Rydberg blockade on an 11-site patch of the triangular lattice, at detuning Δ = 3

11 atoms sit on a triangular grid of spacing 1:
 1   2   3   4
   5   6   7
 8   9  10  11
A radius of 1.9 blockades 32 pairs. No such pair may be doubly excited. In units of half the Rabi frequency, H = −Σ σˣᵢ − Δk on the allowed configurations, where k counts excited atoms and Δ = 3. Bound the lowest energy E₀.

Bounds, including those on Hψ/ψ, ⟨k⟩ and the cliques' levels, are rounded outwards (lower ones down, upper ones up). Widths come from the printed bounds.

Keeping the blockade only inside the cliques {1,2}, {3,4}, {5,6,8,9}, {7,10,11} enlarges the space, which can only lower the energy. Each clique is then a superatom whose drive grows as √size, with lowest level −(3 + √(9 + 4×4))/2 = −4, −(3 + √(9 + 4×3))/2 > −3.792 and −(3 + √(9 + 4×2))/2 > −3.562, so E₀ ≥ −4 − 3.792 − 2×3.562 = −14.916.

Off-diagonal elements are ≤ 0, so E₀ ≥ min Hψ/ψ for any ψ > 0 (Barta). The N(k) configurations with k excitations leave at most F(k) atoms free to be excited. Take ψ = 1.36ᵏ. Then Hψ/ψ (last column) is lowest for an excited set that leaves the most free:
k | N | such a set | its free atoms | F | −k/1.36 − 3k − 1.36F ≥
0 | 1 | {} | {1…11} | 11 | −14.96
1 | 11 | {1} | {3,4,7,9,10,11} | 6 | −11.9
2 | 23 | {1,9} | {3,4,11} | 3 | −11.56
3 | 12 | {1,3,9} | {11} | 1 | −12.57
4 | 2 | {1,3,9,11} | {} | 0 | −14.95
So this ψ gives E₀ ≥ −14.96. From above, ψ = 4.5ᵏ weights the rows by N×20.25ᵏ ≈ 1, 223, 9431, 99,645, 336,303. The unrounded weights give ⟨k⟩ ≥ 3.732, so E₀ ≤ −(3 + 2/4.5)⟨k⟩ ≤ −12.85.

Now let ψ be any function of k. Barta gives E₀ ≥ −13.38 if every ratio r(k) = ψ(k+1)/ψ(k) has F(k)r(k) ≤ 13.38 − 3k − k/r(k−1). Rounding each down:
  r(0) = 13.38/11 → 1.216
  r(1) = (13.38 − 3 − 1/1.216)/6 → 1.592
  r(2) = (13.38 − 6 − 2/1.592)/3 → 2.041
  r(3) = (13.38 − 9 − 3/2.041)/1 → 2.91
and finally 13.38 − 12 − 4/2.91 ≈ 0.0054 ≥ 0. This is a tridiagonal eigenproblem with squared off-diagonals (k+1)F(k) = 11, 12, 9, 4. Rayleigh's upper bound replaces F(k) by its mean (k+1)N(k+1)/N(k), giving 11, 2²×23/11 ≈ 8.36, 3²×12/23 ≈ 4.70, 4²×2/12 ≈ 2.67.

Or each excited atom brings its own factor:
atoms | neighbours | factor | true occupation ≈
1, 4, 8, 11 | 1: {2,5,6,8} | 1.72 | 0.46
2, 3, 9, 10 | 2: {1,3,5,6,7,9} | 1.72 | 0.46
5, 7 | 5: {1,2,3,6,8,9,10} | 0.24 | <0.0001
6 | 6: {1…5,7…11} | 0.088 | <0.0001
Of the 49 configurations, none is worse than the first of these three:
  {6} excited, none free: −3 − 1/0.088 ≥ −14.364
  {5,7} excited, none free: −6 − 2/0.24 ≥ −14.334
  none excited, all free: −8×1.72 − 2×0.24 − 0.088 ≥ −14.328
So E₀ ≥ −14.364, against −14.96 with one factor.

Barta's and Rayleigh's bounds, each optimized separately, with parameters counted after symmetry and widths relative to the 1.2177 that driving provably gains below −12:
  ψ(k), from the two tridiagonal eigenvalues (4 parameters): [−13.3765, −12.8668], 42%
  a factor per excited atom (4 parameters): [−14.3261, −12.9618], 112%
  × a function of k (7 parameters): [−13.3627, −12.9749], 32%
  × a factor per free atom (10 parameters): [−13.2524, −13.1978], 4.5%
  × pair factors at distance 2 in the blockade graph (15 parameters): [−13.2213, −13.2156], 0.47%
  eigenvector (all 49 configurations): [−13.2178, −13.2177]

Eigenvectors also give E₀ ≥ −12.3105 at Δ = 2.75 and −14.1368 at 3.25. By concavity in Δ, the ground state's ⟨k⟩ lies between 4(13.2177 − 12.3105) = 3.6288 and 4(14.1368 − 13.2177) = 3.6764. So a measurement finds one of the 2 maximum independent sets with probability ≥ ⟨k⟩ − 3 ≥ 0.6288 (numerically 0.70).